Is Seidl's plan optimal for five particles with a Lorentzian repulsion?

On a continuous line, the unit cells from x = 0 to 13 have constant densities ρ = A 0.9, B 0.9, C 0.7, D 0.6, E 0.4, F 0.4, G 0.3, H 0.2, J 0.2, K 0.1, L 0.1, M 0.1, P 0.1. Pairs at distance d repel with w = 6.25/(d² + 6.25). V is the least mean repulsion of any plan, a joint distribution of the 5 positions with density ρ.

Bounds on V are rounded outwards (lower ones down, upper ones up), and percentages come from the printed numbers. Numbers after “at least” are rounded down, and those after “within” up.

With ∫xρ = 19.2 and ∫x²ρ ≈ 121.867, the mean d² of a pair is at most (1/2)(121.867 − 368.64/5) ≈ 24.07, which would need a fixed centre of mass. As w is falling and convex in d², V ≥ 2.061.

The running totals of ρ are 0.9, 1.8, 2.5, 3.1, 3.5, 3.9, 4.2, 4.4, 4.6, 4.7, 4.8, 4.9, 5. Seidl's plan puts particles where they reach t, t + 1, t + 2, t + 3 and t + 4, for t uniform in (0, 1), moving linearly through
t | positions | repulsion, at the unrounded positions
0 | 0, 1.11, 2.29, 3.83, 6.33 | 4.775
0.1 | 0.11, 1.22, 2.43, 4, 6.67 | 4.668
0.2 | 0.22, 1.33, 2.57, 4.25, 7 | 4.537
0.4 | 0.44, 1.56, 2.86, 4.75, 8 | 4.200
0.5 | 0.56, 1.67, 3, 5, 8.5 | 4.052
0.6 | 0.67, 1.78, 3.17, 5.25, 9 | 3.913
0.7 | 0.78, 1.89, 3.33, 5.5, 10 | 3.702
0.8 | 0.89, 2, 3.5, 5.75, 11 | 3.532
0.9 | 1, 2.14, 3.67, 6, 12 | 3.394
1 | 1.11, 2.29, 3.83, 6.33, 13 | 3.249
Integrating over t gives V ≤ 4.0355. The plan would be optimal if w were convex in d, but w is concave below d ≈ 1.44. The tangent at d = 2.5 stays under w down to 0, and using it on that stretch makes w convex and gives V ≥ 3.9213. The two differ because neighbours come within 1.12.

A plan on cell centres becomes a continuous one, with the same distances, when all particles slide together across their cells. This one gives V ≤ 4.101:
probability | cells | d | repulsion, rounded
0.1 | ABCEG | 1, 2, 4, 6, 1, 3, 5, 2, 4, 2 | 4.873
0.2 | ABCEH | 1, 2, 4, 7, 1, 3, 6, 2, 5, 3 | 4.505
0.1 | ABDDG | 1, 3, 3, 6, 2, 2, 5, 0, 3, 3 | 5.069
0.1 | ABDEJ | 1, 3, 4, 8, 2, 3, 7, 1, 5, 4 | 4.117
0.1 | ABDFL | 1, 3, 5, 10, 2, 4, 9, 2, 7, 5 | 3.416
0.1 | ABDFM | 1, 3, 5, 11, 2, 4, 10, 2, 8, 6 | 3.317
0.1 | ACCFJ | 2, 2, 5, 8, 0, 3, 6, 3, 6, 3 | 4.034
0.1 | ACCFK | 2, 2, 5, 9, 0, 3, 7, 3, 7, 4 | 3.818
0.1 | BBDGP | 0, 2, 5, 11, 2, 5, 11, 3, 9, 6 | 3.347

For a lower bound, take any plan and round each coordinate up or down at random, independently and without bias, to a mesh of spacing h. That adds a variance of h²/6 on average, so if w″ ≤ κ the repulsion rises by at most κh²/6 for each pair, or 5κh²/3 in all. Here w″ peaks at d² = 6.25, and κ = 0.08 suffices. Whatever the plan, each cell's weight goes equally to its ends, giving node occupations m. So for any potential u on the nodes, the rounded plan costs at least the mesh bound, Σmu + min(repulsion − Σu), minimized over all their configurations. For h = 1, with an optimal u rounded:
x = 0, 1, 2, 3, 4, 5, 6, 7, 8, 9, 10, 11, 12, 13: m = 0.45, 0.9, 0.8, 0.65, 0.5, 0.4, 0.35, 0.25, 0.2, 0.15, 0.1, 0.1, 0.1, 0.05; u = 1.569, 2.071, 2.293, 2.259, 2.043, 1.733, 1.433, 1.036, 0.686, 0.453, 0.3, 0.168, 0.069, 0
Rounded down, Σmu is 8.6068 and the minimum is −4.5929, with particles at 1, 1, 3, 5 and 8.

Finer meshes, with upper bounds from sliding plans across cells of side h (the best of which stands for V in gap/V), give
h | nodes | mesh bound | 5κh²/3, rounded up | V ≥ | V ≤ | gap/V | time
1 | 14 | 4.013 | 0.134 | 3.879 | 4.101 | 5.5% | 0.05 s
1/2 | 27 | 4.026 | 0.034 | 3.992 | 4.051 | 1.5% | 0.4 s
1/4 | 53 | 4.0309 | 0.0084 | 4.0225 | 4.0363 | 0.34% | 4 s

The best of these bounds are 4.0225 ≤ V ≤ 4.0355, so Seidl's plan is within 0.33%, but not proved optimal. Changing the range in w = s/(d² + s), and taking the better of the mesh h = 1/4 and the bounds from Seidl's plan:
s | V ≥ | V ≤ | Seidl's plan | which is
1 | 1.4304 | 1.4305 | 1.4305 | optimal, as the tangent at d = 1 leaves w unchanged at all its distances
2.25 | 2.3966 | 2.4160 | 2.4160 | within 0.81%, but not proved optimal
16 | 5.6900 | 5.6981 | 5.7074 | too high by at least 0.16%
56.25 | 7.7119 | 7.7157 | 7.7485 | too high by at least 0.42%